Cutting planes from counting electrons and coupling spins: 5 electrons in 5 orbitals of the radical [C]#CN with its C2–N bond stretched to 1.55 Å

The radical C₂H₂N (SMILES [C]#CN, with its heavy atoms numbered from the left), with its C2–N bond stretched from 1.33 to 1.55 Å. Its heavy atoms lie in the xy plane. Bond lengths in Å: C1–C2 1.24. We keep 5 electrons in 5 localized ROHF/def2-SVP orbitals of the doublet, and freeze the other 16. Filled in the mean field: 1 = σ(C2–N), 2 = πz(C1–C2). Half filled: 3 = π(C1–C2). Empty: 4 = σ*(C2–N), 5 = πz*(C1–C2).

H = Σ h_pq E_pq + ½ Σ (pq|rs)(E_pq E_rs − δ_qr E_ps), where E_pq = a_p†a_q + b_p†b_q, and a and b annihilate up and down electrons. Our bounds are for this finite model, defined by these rounded integrals, with h_pq = h_qp, (pq|rs) = (qp|rs) = (rs|pq) and all others zero. All energies are in millihartree.
h11 = −2632, h22 = −2075, h33 = −2004, h44 = −1840, h55 = −1658, h13 = −4, h14 = −190, h25 = 244, h34 = −3
(11|11) = 702, (11|22) = 373, (11|33) = 364, (11|44) = 668, (11|55) = 356, (22|22) = 489, (22|33) = 432, (22|44) = 391, (22|55) = 480, (33|33) = 456, (33|44) = 385, (33|55) = 435, (44|44) = 686, (44|55) = 374, (55|55) = 520
(12|12) = 18, (13|13) = 11, (14|14) = 176, (15|15) = 19, (23|23) = 19, (24|24) = 18, (25|25) = 131, (34|34) = 17, (35|35) = 13, (45|45) = 22
(11|13) = 7, (11|14) = −27, (11|25) = −112, (11|34) = 4, (22|13) = −1, (22|14) = 88, (22|25) = −27, (22|34) = −1, (33|13) = −1, (33|14) = 64, (33|25) = −9, (44|13) = 7, (44|14) = −25, (44|25) = −117, (44|34) = 3, (55|13) = −1, (55|14) = 84, (55|25) = 24, (55|34) = 2
(12|15) = −18, (12|23) = 1, (12|24) = 17, (12|35) = −3, (12|45) = −19, (13|14) = 2, (13|25) = −6, (13|34) = 9, (14|25) = −37, (14|34) = 3, (15|23) = −2, (15|24) = −17, (15|35) = 2, (15|45) = 20, (23|24) = 1, (23|45) = −1, (24|35) = −2, (24|45) = −19, (25|34) = −2, (35|45) = 3

How far can a lower bound on the energy E of the lowest doublet be raised by linear inequalities that can be derived by hand, with no new matrix conditions? The variational 2-RDM (two-electron reduced density matrix) lower bound, or bootstrap, is a semidefinite program. Its unknowns are the one- and two-body moments (expectation values), and it minimizes ⟨H⟩ under conditions that the true state meets. The moments that it finds, the minimizer, need not be those of any state. They can be taken real, and averaged over spin rotations and the changes of orbitals' signs that leave H unchanged. For an open shell, averaging over rotations makes the program smaller but the bound weaker. We start with the sum rules ⟨N⟩ = 5, ⟨E_pq N⟩ = 5⟨E_pq⟩ and ⟨S²⟩ = ¾, and with ⟨O†O⟩ ≥ 0 for every O that removes two electrons (the P condition), adds two (Q) or moves one (G). At each step we try several further conditions, and keep the cheapest that gains at least half as much as the best.

For orbital 1, say, α1 = a1†a1, β1 = b1†b1, α1′ = 1 − α1, n1 = E11, m1 = 2 − n1, q1 = n1 − 1, S1 is its spin, and z1, s1 and d1 project on zero, single and double occupation. A configuration lists the number of electrons in each orbital. The upper bound comes from a truncated configuration-interaction (CI) trial state, here CI with a fixed number of electrons in each group of orbitals (2 in {1,4}, 2 in {2,5}, 1 in {3}), at −7251.011. Its main configurations, with their weights rounded down, are 22100 96.2%, 20102 2.4%, 02120 1.0%, 11111 0.21%, 12110 0.03%, 00122 0.03%. We build several such states with the help of full CI, which is affordable here, and pick one with a small error. Full CI also guides the search, by showing how much is left to gain. Numbers are computed in floating point unless they are called proved. Proved bounds are rounded outwards. Unproved energies and gains can be off by 1 in their last digit, as we round them so that they add up. Working uses the printed numbers, an expectation value given without working uses the unrounded moments, and a 0 may be a small number rounded.

Step 1. P, Q and G give −7253.739, which leaves a gap of 2.728. We show a few of the moments, rounded, in units of 10⁻⁴. We mostly pick ones that differ a lot from the trial state's, or that a test below depends on.
moment | meaning | trial state | minimizer
d5 | πz*(C1–C2) doubly occupied | 247 | 266
z2 | πz(C1–C2) empty | 247 | 263
S1·S3 | spin correlation of σ(C2–N) and π(C1–C2) | −2 | −70
S2·S3 | spin correlation of πz(C1–C2) and π(C1–C2) | 1 | 144
S3·S5 | spin correlation of π(C1–C2) and πz*(C1–C2) | 0 | −108
E41² | a pair from σ(C2–N) to σ*(C2–N) | −2051 | −2143
E52² | a pair from πz(C1–C2) to πz*(C1–C2) | −3099 | −3169
Against the trial state, the minimizer changes the terms of H that move no electrons by +2.52. Among the others, it saves most on moving a pair from σ(C2–N) to σ*(C2–N) (−1.61), then a pair from πz(C1–C2) to πz*(C1–C2) (−0.91), then two electrons from σ(C2–N) and πz(C1–C2) to σ*(C2–N) and πz*(C1–C2) (−0.84).

To find the numbered tests, we scan thousands of simple inequalities at the minimizer, and pick a few that it breaks, favouring short ones with a large estimated gain.

(1) The spin of π(C1–C2) can couple to πz(C1–C2) only while that holds one electron, and S2·S3 is −¾ in a singlet and ¼ in a triplet. So S2·S3 ≤ ¼ s2.
⟨¼ s2 − S2·S3⟩ = ¼(72) − 144 = −126, which is impossible. The trial state gives 5.5.

(2) X = α1′ + β3 + β5 − β1′ − α5 takes integer values, so X(X − 1) ≥ 0.
⟨½X(X − 1)⟩ = ⟨β1′ + α5 − α1′β1′ + α1′β3 − β1′β3 − α1′α5 + β1′α5 + α1′β5 − β1′β5 − β3α5 + β3β5 − α5β5⟩ = 127 + 270 − 123 + 34 − 81 − 19 + 20 + 20 − 19 − 160 + 88 − 266 = −109, which is impossible. The trial state gives 26.1. Mixing in 109/135.1 ≈ 81% of the trial state would repair it, so alone it can close at most that much of the gap.

(3) The spin of πz*(C1–C2) can't pair fully with πz(C1–C2) and π(C1–C2) at once. They have spin j ≤ 1, and its product with a spin ½ is at least −(j + 1)/2. So S5·(S2 + S3) ≥ −s5.
⟨s5 + S2·S5 + S3·S5⟩ = 9 + (−6) + (−108) = −105, which is impossible. The trial state gives 20.2. So alone it can close at most 105/125.2 ≈ 84% of the gap.

A triangle inequality says that the probabilities of an occupation pattern on three spin orbitals and of its opposite have a nonnegative sum.
A condition's cost is its number of Lagrange multipliers: one for an equation or inequality, and r(r + 1)/2 for each spin block with r rows, which makes 1000 for P, Q and G. Its gain is the rise in the bound when we add it and solve again.
condition | cost | gain
(1) alone | 1 | 0.146
(2) alone | 1 | 0.169
(3) alone | 1 | 0.092
(1) for every choice of orbitals | 20 | 0.181
(2) for every choice of orbitals | 30 | 0.214
(3) for every choice of orbitals | 30 | 0.259
all triangle inequalities | 240 | 0.323
We keep (2) alone, and the gap falls to 2.559.

Step 2.
moment | meaning | trial state | minimizer
q3 | excess electrons in π(C1–C2) | 0 | 56
s3 | π(C1–C2) singly occupied | 10000 | 9940
z1 | σ(C2–N) empty | 107 | 121
S2·S3 | spin correlation of πz(C1–C2) and π(C1–C2) | 1 | 38
E41² | a pair from σ(C2–N) to σ*(C2–N) | −2051 | −2134

(4) An orbital that is empty or doubly occupied acts as a spin ½ (Anderson's pseudospin), which adding a pair flips. W = ¼[(n1 − 1)(n3 − 1) + (E13² + E31²)] is a product of the pseudospins of σ(C2–N) and π(C1–C2). It is ¼ or −¾ if neither is singly occupied, and otherwise 0. So W ≤ ¼(1 − s3).
⟨¼(1 − s3) − W⟩ = ⟨¼ − ¼ q3 − ¼ s3 + ¼ m1q3 − ½ E31²⟩ = 2500 − ¼(56) − ¼(9940) + ¼(−37) − ½(4) = −10.25, which is impossible. The trial state gives 0.

(5) W = 2 S1·S2 − S1·S5 vanishes unless σ(C2–N) has an unpaired electron. If only orbital 2 has one too, W ≥ −3/2, and if only 5 has, W ≥ −¼. If both have, W is ¼ in the quartet and −¼ ± ½√7 in the doublets. So, rounding down, W ≥ −(13/8) s1.
⟨(13/8) s1 + 2 S1·S2 − S1·S5⟩ = (13/8)(11) + 2(−21) − 2 ≈ −26.1, which is impossible. The trial state gives 6.5. So alone it can close at most 26.1/32.6 ≈ 80% of the gap.

(6) While π(C1–C2) holds one electron, the other orbitals have spin 0 or 1, to make ½ in all. Then S3·S = ½(S² + S3² − (S − S3)²) is ¾ or −¼. So S3·S ≤ ¾ s3.
⟨S3·S⟩ = ⟨¾ s3 + S1·S3 + S2·S3 + S3·S4 + S3·S5⟩ = ¾(9940) + (−20) + 38 + (−7) + 1 = 7467
⟨¾ s3 − S3·S⟩ = ¾(9940) − 7467 = −12, which is impossible. The trial state gives 3.2. So alone it can close at most 12/15.2 ≈ 79% of the gap.

condition | cost | gain
(4) alone | 1 | 0.009
(5) alone | 1 | 0.071
(6) alone | 1 | 0.048
(4), (5) and (6) | 3 | 0.097
(6) for every choice of orbitals | 5 | 0.055
(4) for every choice of orbitals | 20 | 0.009
(3) for every choice of orbitals | 30 | 0.090
(5) for every choice of orbitals | 60 | 0.090
all triangle inequalities | 240 | 0.154
We keep (4), (5) and (6), and the gap falls to 2.462.

Step 3.
moment | meaning | trial state | minimizer
d4 | σ*(C2–N) doubly occupied | 107 | 128
m2q3 | holes in πz(C1–C2) times excess electrons in π(C1–C2) | 0 | −22
q3n5 | excess electrons in π(C1–C2) times electrons in πz*(C1–C2) | 0 | −37
S2·S3 | spin correlation of πz(C1–C2) and π(C1–C2) | 1 | 30
E41² | a pair from σ(C2–N) to σ*(C2–N) | −2051 | −2146

(7) W = 2 S4·S5 − S2·S4 vanishes unless σ*(C2–N) has an unpaired electron. If only orbital 5 has one too, W ≥ −3/2, and if only 2 has, W ≥ −¼. If both have, W is ¼ in the quartet and −¼ ± ½√7 in the doublets. So, rounding down, W ≥ −(13/8) s4.
⟨(13/8) s4 + 2 S4·S5 − S2·S4⟩ = (13/8)(1) + 2(−2) − 2 ≈ −4.4, which is impossible. The trial state gives 6.5. So alone it can close at most 4.4/10.9 ≈ 40% of the gap.

(8) X = α3 + β3 + α5 − 1 takes integer values, so X(X − 1) ≥ 0.
⟨½X(X − 1)⟩ = ⟨1 − α3 − β3 − α5 + α3β3 + α3α5 + β3α5⟩ = 10000 − 5007 − 5007 − 268 + 15 + 127 + 122 = −18, which is impossible. The trial state gives 0.

(9) W = ¼[(n2 − 1)(n3 − 1) − (E23² + E32²)] is a product of the pseudospins of πz(C1–C2) and π(C1–C2). It is ¼ or −¾ if neither is singly occupied, and otherwise 0. So W ≤ ¼(1 − s3).
⟨¼(1 − s3) − W⟩ = ⟨¼ − ¼ q3 − ¼ s3 + ¼ m2q3 + ½ E32²⟩ = 2500 − ¼(14) − ¼(9984) + ¼(−22) + ½(−3) = −6.5, which is impossible. The trial state gives 0.

condition | cost | gain
(7) alone | 1 | 0.011
(8) alone | 1 | 0.034
(9) alone | 1 | 0.009
(8) for every choice of orbitals | 20 | 0.037
(9) for every choice of orbitals | 20 | 0.012
(3) for every choice of orbitals | 30 | 0.024
(7) for every choice of orbitals | 60 | 0.022
all triangle inequalities | 240 | 0.063
We keep (8) alone, and the gap falls to 2.428.

In one more step we solve with 6 conditions, but the one that we would keep narrows the gap by under 1%. We stop without it.

Erdahl's T1 condition is ⟨O†O + OO†⟩ ≥ 0 for any sum O of products of three annihilators. The three-body terms cancel. T2 is like T1, but for products of a creator followed by two annihilators. T2′ extends T2 by letting each of its two squares add its own single annihilators, on any of the same orbitals, to O.
These three additions cost 5, and close 11% of the gap. Leaving out each addition in turn would lose 0.171, 0.106 and 0.034. For comparison, P, Q and G would leave 0.600 with all of T1 at a cost of 875, or 0.323 with all of T2′ at a cost of 10455. On top of all of T2′, our inequalities would add next to nothing.

For the member of the multiplet with Sz = S, which S₊ annihilates, instead of the average over rotations, P, Q and G alone would cost 2795 and leave an energy gap of 2.004.

For the conditions that we kept, the Lagrange multipliers write H as a constant plus terms with nonnegative expectation values (a sum-of-squares certificate, too long to print). Rounding them and the trial state, checking in exact arithmetic and rounding the result outwards proves −7253.439 ≤ E ≤ −7251.011.
Evaluating the certificate in the trial state shows where the remaining gap is, rounded so as to add up: 0.436 in P, 0.272 in Q, 1.634 in G, 0.044 in (2) and 0.042 in (4), (5) and (6). The other condition has under 0.001. Full CI gives −7251.315, so 0.304 of the gap is the trial state's own error.